Completing the square for a linear-plus-quartic potential on the line

(a) A particle on the line has H = −d²/dx² + V with V = x⁴/2 − |x| (ħ²/2m = 1). E₀ is its lowest energy among odd states. Bound E₀ from below by factorizing H, and from above by a trial state.
(b) As in (a), with V = x⁴/2 − 2|x|.
(c) As in (a), with V = x⁴/2 − 4|x|.

Bounds are rounded outwards (lower ones down, upper ones up). Gaps, and the percentages by which bounds miss, come from the rounded numbers as printed.

(a) Writing ψ = xf(|x|) makes f a radial function in 3 dimensions, with ∇²f = f″ + 2f′/x and weight x². Below, x stands for |x|.

For real W(x), integrating ‖f′ + Wf‖² by parts gives H = A†A + U, with A = d/dx + W and U = V + div W − W², where div W = W′ + 2W/x (it is enough to treat f that vanish near x = 0). As A†A ≥ 0, E₀ ≥ inf U, and a number lies under U if the difference can be written with no negative term.

With W = ax, U = x⁴/2 − a²x² − x + 3a, and inf U is largest near a = 1.02. For W = x,
  div W = 3 and W² = x²
  U = x⁴/2 − x² − x + 3
  U − 69/50 = x⁴/2 − x² − x + 81/50 = (1/2)(x² − 7/5)² + (2/5)(x − 5/4)² + 3/200 ≥ 0
so E₀ ≥ 69/50 = 1.38.

With W = bx² + a, U = (1/2 − b²)x⁴ − 2abx² + (4b − 1)x − a² + 2a/x, and inf U is largest near a = 0.371 and b = 0.698. For W = 7x²/10 + 17/50,
  div W = 14x/5 + 17/(25x) and W² = 49x⁴/100 + 119x²/250 + 289/2500
  U = x⁴/100 − 119x²/250 + 9x/5 − 289/2500 + 17/(25x)
  x(U − 187/100) = x⁵/100 − 119x³/250 + 9x²/5 − 1241x/625 + 17/25 = (x − 4/5)²[(1/100)x(x − 4)² + (12/125)(x − 257/80)² + 13629/200000] + 3x/3125 + 181/78125 ≥ 0
so E₀ ≥ 187/100 = 1.87.

With W = kx² + bx + a, U = (1/2 − k²)x⁴ − 2bkx³ − (2ak + b²)x² + (−2ab + 4k − 1)x + 3b − a² + 2a/x, and inf U is largest near a = 0.116, b = 0.339 and k = 0.575. For W = 29x²/50 + 33x/100 + 3/25,
  div W = 58x/25 + 99/100 + 6/(25x) and W² = 841x⁴/2500 + 957x³/2500 + 2481x²/10000 + 99x/1250 + 9/625
  U = 409x⁴/2500 − 957x³/2500 − 2481x²/10000 + 1551x/1250 + 2439/2500 + 6/(25x)
  x(U − 59/30) = 409x⁵/2500 − 957x⁴/2500 − 2481x³/10000 + 1551x²/1250 − 7433x/7500 + 6/25 = (x − 3/2)²[(409/2500)x(x − 2/3)² + (97969/303750)(x − 180/313)² + 121x²/60750] + 163x⁴/101250 + 11x³/9000 ≥ 0
so E₀ ≥ 59/30 > 1.966.

Upper bound. The mean energy of any trial state is at least E₀. The state f = e^(−a²x²/2) has ⟨xⁿ⁺²⟩/⟨xⁿ⟩ = (n + 3)/(2a²) and ⟨x⟩ = 2/(√π·a), and kinetic energy 3a²/2. So ⟨H⟩ = 3a²/2 + 15/(8a⁴) − 2/(√π·a), which has a minimum near a = 1.12, and a = 7/6 gives E₀ ≤ 49/24 + 2430/2401 − 12/(7√π) < 2.087.

So 1.966 ≤ E₀ ≤ 2.087, a gap of 4.7% of the height above the bottom of the well (2.59). Numerically (uncertified) E₀ ≈ 1.9995. On the same scale the lower bounds 1.380, 1.870 and 1.966 miss it by 24%, 5.0% and 1.3%, and the upper by 3.4%. In the numerical state, and for the last W, ⟨A†A⟩ makes up 1% of E₀ − 59/30 and ⟨U − 59/30⟩ the other 99%.

(b) With W = ax, U = x⁴/2 − a²x² − 2x + 3a, and inf U is largest near a = 0.920. For W = x,
  div W = 3 and W² = x²
  U = x⁴/2 − x² − 2x + 3
  U − 2/15 = x⁴/2 − x² − 2x + 43/15 = (1/2)(x² − 7/4)² + (3/4)(x − 4/3)² + 1/480 ≥ 0
so E₀ ≥ 2/15 > 0.133.

With W = bx² + a, U = (1/2 − b²)x⁴ − 2abx² + (4b − 2)x − a² + 2a/x, and inf U is largest near a = 0.173 and b = 0.702. For W = 7x²/10 + 7/40,
  div W = 14x/5 + 7/(20x) and W² = 49x⁴/100 + 49x²/200 + 49/1600
  U = x⁴/100 − 49x²/200 + 4x/5 − 49/1600 + 7/(20x)
  x(U − 283/320) = x⁵/100 − 49x³/200 + 4x²/5 − 183x/200 + 7/20 = (x − 1)²[(1/100)x(x − 2)² + (3/50)(x − 17/8)² + 253/3200] ≥ 0
so E₀ ≥ 283/320 > 0.884.

Upper bound. The state f = e^(−a²x²/2) has ⟨xⁿ⁺²⟩/⟨xⁿ⟩ = (n + 3)/(2a²) and ⟨x⟩ = 2/(√π·a), and kinetic energy 3a²/2. So ⟨H⟩ = 3a²/2 + 15/(8a⁴) − 4/(√π·a), which has a minimum near a = 1.08, and a = 9/8 gives E₀ ≤ 243/128 + 2560/2187 − 32/(9√π) < 1.063.

So 0.884 ≤ E₀ ≤ 1.063, a gap of 7.4% of the height above the bottom of the well (2.43). Numerically (uncertified) E₀ ≈ 0.9298. On the same scale the lower bounds 0.133 and 0.884 miss it by 33% and 1.9%, and the upper by 5.5%. In the numerical state, and for the last W, ⟨A†A⟩ makes up 2% of E₀ − 283/320 and ⟨U − 283/320⟩ the other 98%.

(c) With W = ax², U = (1/2 − a²)x⁴ + (4a − 4)x, and inf U is largest near a = 0.618. For W = 3x²/5,
  div W = 12x/5 and W² = 9x⁴/25
  U = 7x⁴/50 − 8x/5
  U + 213/125 = 7x⁴/50 − 8x/5 + 213/125 = (7/50)(x² − 2)² + (14/25)(x − 10/7)² + 1/875 ≥ 0
so E₀ ≥ −213/125 > −1.71.

With W = bx² + ax, U = (1/2 − b²)x⁴ − 2abx³ − a²x² + (4b − 4)x + 3a, and inf U is largest near a = −0.157 and b = 0.707. For W = 7x²/10 − 3x/20,
  div W = 14x/5 − 9/20 and W² = 49x⁴/100 − 21x³/100 + 9x²/400
  U = x⁴/100 + 21x³/100 − 9x²/400 − 6x/5 − 9/20
  U + 25/16 = (x − 4/3)²(x²/100 + 71x/300 + 1151/3600) + (61/225)(x − 17/12)² ≥ 0
so E₀ ≥ −25/16 > −1.57.

Upper bound. The state f = e^(−a²x²/2) has ⟨xⁿ⁺²⟩/⟨xⁿ⟩ = (n + 3)/(2a²) and ⟨x⟩ = 2/(√π·a), and kinetic energy 3a²/2. So ⟨H⟩ = 3a²/2 + 15/(8a⁴) − 8/(√π·a), which has a minimum near a = 1.00, and a = 1 gives E₀ ≤ 3/2 + 15/8 − 8/√π = 27/8 − 8/√π < −1.13.

So −1.57 ≤ E₀ ≤ −1.13, a gap of 18% of the height above the bottom of the well (2.39). Numerically (uncertified) E₀ ≈ −1.387. On the same scale the lower bounds −1.71 and −1.57 miss it by 14% and 7.7%, and the upper by 11%. In the numerical state, and for the last W, ⟨A†A⟩ makes up 2% of E₀ + 25/16 and ⟨U + 25/16⟩ the other 98%.